A sum of squares for the XY model on a graph of six sites and nine bonds

Each site has a spin ½ with Pauli matrices X, Y, Z, and a string is a product of these. Enclose the lowest eigenvalue E₀ of
  (a) H = X₁X₂ + X₁X₃ + X₂X₄ + X₂X₅ + X₃X₄ + X₃X₅ + X₄X₅ + X₄X₆ + X₅X₆ + Y₁Y₂ + Y₁Y₃ + Y₂Y₄ + Y₂Y₅ + Y₃Y₄ + Y₃Y₅ + Y₄Y₅ + Y₄Y₆ + Y₅Y₆
  (b) H = X₁X₂ + X₁X₃ + X₂X₄ + X₂X₅ + X₃X₄ + X₃X₅ + X₄X₅ + X₄X₆ + X₅X₆ − Y₁Y₂ − Y₁Y₃ − Y₂Y₄ − Y₂Y₅ − Y₃Y₄ − Y₃Y₅ − Y₄Y₅ − Y₄Y₆ − Y₅Y₆

Bounds are rounded outwards (lower ones down, upper ones up). Unless stated otherwise, percentages come from the rounded numbers as printed.

(a) Giving each term its own lowest eigenvalue, E₀ ≥ −18. The aim is to write the energy as a constant plus squares A†A, whose means cannot be negative. H is unchanged by the site permutations (2 3) and (4 5). Average the ground state over the group that these generate, and write ≃ between operators that then have equal means. Then H ≃ 2X₁X₂ + 4X₂X₄ + X₄X₅ + 2X₄X₆ + 2Y₁Y₂ + 4Y₂Y₄ + Y₄Y₅ + 2Y₄Y₆. In A†A, two strings with real coefficients leave a cross term only if they commute, and a relative factor i reverses that. Take
  A₁ = 9 + 6X₄X₆ + 6Y₅Y₆ + 2iX₁Z₂Y₄ + 3iX₁Z₃Y₄ − 2iY₁Z₂X₅ − 2iY₁Z₃X₅
    A₁†A₁ = 174 + 108X₄X₆ + 108Y₅Y₆ − 24X₁Z₂Z₄X₆ − 36X₁Z₃Z₄X₆ − 24Y₁Z₂Z₅Y₆ − 24Y₁Z₃Z₅Y₆ + 20Z₂Z₃ ≃ 174 + 108X₄X₆ + 108Y₄Y₆ − 60X₁Z₂Z₄X₆ − 48Y₁Z₂Z₄Y₆ + 20Z₂Z₃
  A₂ = 6 + 9X₂X₄ + 4X₄X₅ + 3Y₄Y₆ + 5iY₁Z₂X₄ − iY₁Z₃X₄
    A₂†A₂ = 168 + 108X₂X₄ + 48X₄X₅ + 36Y₄Y₆ + 72X₂X₅ + 90Y₁Y₂ + 30Y₁Z₂Z₄Y₆ − 6Y₁Z₃Z₄Y₆ − 10Z₂Z₃ ≃ 168 + 180X₂X₄ + 48X₄X₅ + 36Y₄Y₆ + 90Y₁Y₂ + 24Y₁Z₂Z₄Y₆ − 10Z₂Z₃
  A₃ = 9Y₃ + 6Y₄ + 4Y₅ − 5iX₁Z₃ − 3iZ₄X₆
    A₃†A₃ = 167 + 108Y₃Y₄ + 72Y₃Y₅ + 90X₁X₃ + 48Y₄Y₅ + 36X₄X₆ + 30X₁Z₃Z₄X₆ ≃ 167 + 180Y₂Y₄ + 90X₁X₂ + 48Y₄Y₅ + 36X₄X₆ + 30X₁Z₂Z₄X₆
Let W = A₁†A₁ + 2A₂†A₂ + 2A₃†A₃, and compare it with the energy term by term:
operator | coefficient in W | in 90H
X₁X₂ | 2·90 = 180 | 180
X₂X₄ | 2·180 = 360 | 360
X₄X₅ | 2·48 = 96 | 90
X₄X₆ | 108 + 2·36 = 180 | 180
Y₁Y₂ | 2·90 = 180 | 180
Y₂Y₄ | 2·180 = 360 | 360
Y₄Y₅ | 2·48 = 96 | 90
Y₄Y₆ | 108 + 2·36 = 180 | 180
X₁Z₂Z₄X₆ | −60 + 2·30 = 0 | 0
Y₁Z₂Z₄Y₆ | −48 + 2·24 = 0 | 0
Z₂Z₃ | 20 + 2·(−10) = 0 | 0
1 | 174 + 2·168 + 2·167 = 844 | 0
So 90H ≃ W − 844 − 6X₄X₅ − 6Y₄Y₅. As ⟨W⟩ ≥ 0 and no string's mean exceeds 1 in size, E₀ ≥ (−844 − 6 − 6)/90 = −428/45 ≥ −9.5112.

For an upper bound, start from the state with X₁X₃ = Y₁Y₃ = X₂X₅ = Y₂Y₅ = X₄X₆ = Y₄Y₆ = −1. With c = cos θ and s = sin θ, U = exp(iθG/2) has U†PU = cP + i·sPG if P anticommutes with G. Apply U in turn for
  G = Y₂X₃Z₅, c₁ = 21/29, s₁ = 20/29
  G = X₂Y₃Z₅, c₂ = 21/29, s₂ = −20/29
  G = Y₂Z₄X₆, c₃ = 4/5, s₃ = −3/5
  G = Y₄X₅Z₆, c₄ = 4/5, s₄ = 3/5
Only products of the fixed strings have nonzero means in the starting state, so ⟨X₁X₂⟩ = −s₁c₃ = −16/29, ⟨X₁X₃⟩ = −c₂ = −21/29, ⟨X₂X₄⟩ = −c₂s₄ = −63/145, ⟨X₂X₅⟩ = −c₂c₃ = −84/145, ⟨X₃X₄⟩ = −s₁c₃s₄ = −48/145, ⟨X₃X₅⟩ = −s₁ = −20/29, ⟨X₄X₅⟩ = c₃s₄ = 12/25, ⟨X₄X₆⟩ = −c₃ = −4/5, ⟨X₅X₆⟩ = −s₄ = −3/5, ⟨Y₁Y₂⟩ = s₂ = −20/29, ⟨Y₁Y₃⟩ = −c₁ = −21/29, ⟨Y₂Y₄⟩ = s₃ = −3/5, ⟨Y₂Y₅⟩ = −c₁c₄ = −84/145, ⟨Y₃Y₄⟩ = −c₁s₂s₃ = −252/841, ⟨Y₃Y₅⟩ = s₂c₄ = −16/29, ⟨Y₄Y₅⟩ = −c₁s₃c₄ = 252/725, ⟨Y₄Y₆⟩ = −c₄ = −4/5, ⟨Y₅Y₆⟩ = c₁s₃ = −63/145. This gives ⟨H⟩ = −16/29 − 21/29 − 63/145 − 84/145 − 48/145 − 20/29 + 12/25 − 4/5 − 3/5 − 20/29 − 21/29 − 3/5 − 84/145 − 252/841 − 16/29 + 252/725 − 4/5 − 63/145 ≤ −8.5617.

Hence −9.5112 ≤ E₀ ≤ −8.5617, a gap of 11% of the trial energy's depth below the spectrum's mean (at 0). Numerically (uncertified) E₀ ≈ −9.1445, so the upper bound has 61% of the slack. Of the unrounded lower bound's slack in the ground state, in shares rounded to add up, the squares in turn hold 16%, 31%, 33%, and the leftover terms 20%.

(b) Term by term, E₀ ≥ −18. Average as before. Then H ≃ 2X₁X₂ + 4X₂X₄ + X₄X₅ + 2X₄X₆ − 2Y₁Y₂ − 4Y₂Y₄ − Y₄Y₅ − 2Y₄Y₆. Take
  A₁ = 7 + 4X₄X₆ + X₅X₆ − 2Y₄Y₅ + Y₄Y₆ − 5Y₅Y₆ − iX₁Z₂Y₄ + 2iY₁Z₂X₅ + iY₁Z₃X₅
    A₁†A₁ = 102 + 56X₄X₆ + 14X₅X₆ − 38Y₄Y₅ + 34Y₄Y₆ − 74Y₅Y₆ + 8X₄X₅ − 8Z₄Z₆ + 8X₁Z₂Z₄X₆ + 10Z₅Z₆ − 8Y₁Z₂Y₄Z₅ − 4Y₁Z₃Y₄Z₅ − 20Y₁Z₂Z₅Y₆ − 10Y₁Z₃Z₅Y₆ + 4Z₂Z₃ ≃ 102 + 70X₄X₆ − 38Y₄Y₅ − 40Y₄Y₆ + 8X₄X₅ + 2Z₄Z₆ + 8X₁Z₂Z₄X₆ − 12Y₁Z₂Y₄Z₅ − 30Y₁Z₂Z₄Y₆ + 4Z₂Z₃
  A₂ = 10 + 11X₂X₅ + 4X₄X₅ − 2Y₄Y₅ − 5Y₅Y₆ − 7iY₁Z₂X₅ + iY₁Z₃X₅
    A₂†A₂ = 316 + 220X₂X₅ + 80X₄X₅ − 40Y₄Y₅ − 100Y₅Y₆ + 88X₂X₄ − 154Y₁Y₂ + 16Z₄Z₅ + 20Y₄Y₆ + 28Y₁Z₂Y₄Z₅ − 4Y₁Z₃Y₄Z₅ + 70Y₁Z₂Z₅Y₆ − 10Y₁Z₃Z₅Y₆ − 14Z₂Z₃ ≃ 316 + 308X₂X₄ + 80X₄X₅ − 40Y₄Y₅ − 80Y₄Y₆ − 154Y₁Y₂ + 16Z₄Z₅ + 24Y₁Z₂Y₄Z₅ + 60Y₁Z₂Z₄Y₆ − 14Z₂Z₃
  A₃ = 10Y₃ − 2Y₄ − 6Y₅ − 4iX₁Z₃ + iZ₄X₅ − iX₄Z₅ + iZ₅X₆
    A₃†A₃ = 159 − 40Y₃Y₄ − 120Y₃Y₅ + 80X₁X₃ + 22Y₄Y₅ − 8X₄X₅ − 8Z₄Z₅ + 12X₅X₆ − 8X₁Z₃Z₄X₅ + 8X₁Z₃X₄Z₅ − 8X₁Z₃Z₅X₆ − 2X₄X₆ ≃ 159 − 160Y₂Y₄ + 80X₁X₂ + 22Y₄Y₅ − 8X₄X₅ − 8Z₄Z₅ + 10X₄X₆ − 8X₁Z₂Z₄X₆
Let W = 2A₁†A₁ + A₂†A₂ + 2A₃†A₃:
operator | in W | in 80H
X₁X₂ | 2·80 = 160 | 160
X₂X₄ | 308 | 320
X₄X₅ | 2·8 + 80 + 2·(−8) = 80 | 80
X₄X₆ | 2·70 + 2·10 = 160 | 160
Y₁Y₂ | −154 | −160
Y₂Y₄ | 2·(−160) = −320 | −320
Y₄Y₅ | 2·(−38) − 40 + 2·22 = −72 | −80
Y₄Y₆ | 2·(−40) − 80 = −160 | −160
Z₄Z₆ | 2·2 = 4 | 0
X₁Z₂Z₄X₆ | 2·8 + 2·(−8) = 0 | 0
Y₁Z₂Y₄Z₅ | 2·(−12) + 24 = 0 | 0
Y₁Z₂Z₄Y₆ | 2·(−30) + 60 = 0 | 0
Z₂Z₃ | 2·4 − 14 = −6 | 0
Z₄Z₅ | 16 + 2·(−8) = 0 | 0
1 | 2·102 + 316 + 2·159 = 838 | 0
So 80H ≃ W − 838 + 12X₂X₄ − 6Y₁Y₂ − 8Y₄Y₅ − 4Z₄Z₆ + 6Z₂Z₃. Thus E₀ ≥ (−838 − 12 − 6 − 8 − 4 − 6)/80 = −10.925.

For an upper bound, start from the state with X₁X₃ = X₂X₅ = X₄X₆ = −1, Y₁Y₃ = Y₂Y₅ = Y₄Y₆ = 1. Apply U in turn for
  G = X₄Y₅Z₆, c₁ = 3/5, s₁ = 4/5
  G = Z₁Y₂X₃, c₂ = 3/5, s₂ = 4/5
  G = Y₁Z₃X₅, c₃ = 12/13, s₃ = −5/13
  G = Y₃Z₄X₆, c₄ = 24/25, s₄ = 7/25
Then ⟨X₁X₂⟩ = c₁s₃ = −3/13, ⟨X₁X₃⟩ = −c₂c₄ = −72/125, ⟨X₂X₄⟩ = ⟨X₃X₄⟩ = ⟨X₄X₅⟩ = ⟨X₅X₆⟩ = 0, ⟨X₂X₅⟩ = −c₁c₂ = −9/25, ⟨X₃X₅⟩ = s₃c₄ = −24/65, ⟨X₄X₆⟩ = −c₁c₄ + s₁s₂c₃s₄ = −3336/8125, ⟨Y₁Y₂⟩ = ⟨Y₃Y₅⟩ = s₂ = 4/5, ⟨Y₁Y₃⟩ = ⟨Y₂Y₅⟩ = c₃ = 12/13, ⟨Y₂Y₄⟩ = s₁c₄ + c₁s₂c₃s₄ = 7248/8125, ⟨Y₃Y₄⟩ = s₁s₂c₃c₄ + c₁s₄ = 5973/8125, ⟨Y₄Y₅⟩ = ⟨Y₅Y₆⟩ = s₁c₃c₄ + c₁s₂s₄ = 6852/8125, ⟨Y₄Y₆⟩ = 1. This gives ⟨H⟩ = −3/13 − 72/125 − 9/25 − 24/65 − 3336/8125 − 4/5 − 12/13 − 7248/8125 − 12/13 − 5973/8125 − 4/5 − 6852/8125 − 1 − 6852/8125 ≤ −9.7065.

Hence −10.925 ≤ E₀ ≤ −9.7065, a gap of 13% of the trial energy's depth below the spectrum's mean (at 0). Numerically E₀ ≈ −10.3995, so the upper bound has 57% of the slack. The squares hold 10%, 19%, 25%, and the leftover terms 46%.